Three spinless fermions in a harmonic trap with a barrier, in one dimension

Three spinless fermions (ħ = m = 1) move in the continuum on the whole line, in the potential v(x) = 0.125x² + 3 exp(−(x − 1)²). They have the Gaussian repulsion w(r) = 4 exp(−r²). E is the lowest level, and E′ the second level.

Bounds, including those on orbital energies and Onsager's cost, are rounded outwards (lower ones down, upper ones up). Gaps come from the printed numbers.

Cutting the line at ±8 with Neumann conditions can only lower E, and v ≥ 8.000 outside. With one, two or three particles out there, their repulsion dropped and the rest bounded as below, the energy is at least 2.373 + 8.000 = 10.373, 0.666 + 2 × 8.000 = 16.666 or 3 × 8.000 = 24.000. So a lower bound for |x| < 8 holds on the whole line, up to 10.373.

Inside the cuts, orbitals 1 to 6 have energies of at least 0.666, 1.533, 1.706, 2.360, 2.790, 3.178. Dropping w gives E ≥ 0.666 + 1.533 + 1.706 = 3.905.

Onsager: w is positive definite, so the three particles with countercharges 0.5, 0.6 and 0.5 at −2.75, −0.75 and 2.75 have energy ≥ 0, self-terms included. In place of their repulsion, v gains 0.5w(|x + 2.75|) + 0.6w(|x + 0.75|) + 0.5w(|x − 2.75|), at a cost of ½(3 + 0.5² + 0.6² + 0.5²)w(0) + 0.3w(2) + 0.3w(3.5) + 0.25w(5.5) ≤ 7.742. The new levels inside the cuts give E ≥ 2.564 + 2.915 + 2.995 − 7.742 = 0.732, worse than dropping w.

A preliminary trial state gives E ≤ 4.35. Bazley's inequality w ≥ P[P(w + c)⁻¹P]⁻¹P − c holds for any projection P and shift c > 0. If P keeps the orbital products with energy under the cutoff 4.35 + 3c, all others stay at or above 4.35, and a finite matrix gives the bound. Projected singly, the pairs in the orbitals (1,2,3), even or odd under exchange, would trade means for harmonic means:
pair | number | ⟨w⟩ | 1/⟨1/(w + 0.05)⟩ − 0.05
(1,2) odd | 1 | 1.341 − 0.712 ≈ 0.629 | 0.090
(1,3) odd | 1 | 0.029 − 0.013 ≈ 0.016 | 0.002
(2,3) odd | 1 | 0.071 − 0.056 ≈ 0.015 | 0.002
First order is about 3.905 + 0.629 + 0.016 + 0.015 ≈ 4.565. The cutoff 4.5 keeps one state and gives 4.003. The best trial state's main configurations in the first eight orbitals have these uncertified weights.
orbitals | energy | in that matrix's lowest state | in the best trial state
(1,2,3) | 0.666 + 1.533 + 1.706 = 3.905 | 1.0000 | 0.8992
(2,3,4) | 1.533 + 1.706 + 2.360 = 5.599 | left out | 0.0386
(1,3,4) | 0.666 + 1.706 + 2.360 = 4.732 | left out | 0.0380
(1,3,6) | 0.666 + 1.706 + 3.178 = 5.550 | left out | 0.0072
(1,3,5) | 0.666 + 1.706 + 2.790 = 5.162 | left out | 0.0033
(3,4,6) | 1.706 + 2.360 + 3.178 = 7.244 | left out | 0.0027
(2,3,6) | 1.533 + 1.706 + 3.178 = 6.417 | left out | 0.0020
all others | – | under 0.0005 | 0.0090

Rayleigh–Ritz with walls at ±8 gives upper bounds, and gaps are relative to w's effect, 0.439.
c | cutoff | Neumann states | lower | upper | gap | time
0.05 | 4.5 | 1 | 4.00 | 4.57 | 130% | 40 ms
0.2 | 4.95 | 3 | 4.10 | 4.52 | 96% | 50 ms
0.5 | 5.85 | 9 | 4.24 | 4.39 | 34% | 50 ms
1 | 7.35 | 29 | 4.312 | 4.360 | 11% | 50 ms
2 | 10.35 | 126 | 4.3396 | 4.3461 | 1.5% | 70 ms
3 | 13.35 | 328 | 4.34356 | 4.34415 | 0.13% | 0.14 s
5 | 19.35 | 1044 | 4.343942 | 4.343972 | 0.0068% | 0.78 s
At the fixed cutoff 13.35, c = 0.15 gives 4.33795, c = 1.5 gives 4.34306, c = 3 gives 4.34356 and c = 3.3 gives only the omitted states' 13.35 − 3 × 3.3 = 3.45. Altogether 4.343942 ≤ E ≤ 4.343972.

The same method encloses the other states.
state | bound without w (inside the cuts) | main orbitals and weight | lower | upper | minus E
second level | 4.559 | (1,3,4), 81% | 5.174541 | 5.174571 | [0.830569, 0.830629]
third level | 4.732 | (1,2,5), 74% | 5.447697 | 5.447732 | [1.103725, 1.103790]

Other repulsions give:
w | E | E′ − E
0.4 exp(−r²) | [3.96905, 3.96917] | [0.75501, 0.75545]
exp(−r²) | [4.05322, 4.05367] | [0.81531, 0.81628]
2 exp(−r²) | [4.17068, 4.17153] | [0.82051, 0.82228]
6 exp(−r²) | [4.46328, 4.46371] | [0.83990, 0.84081]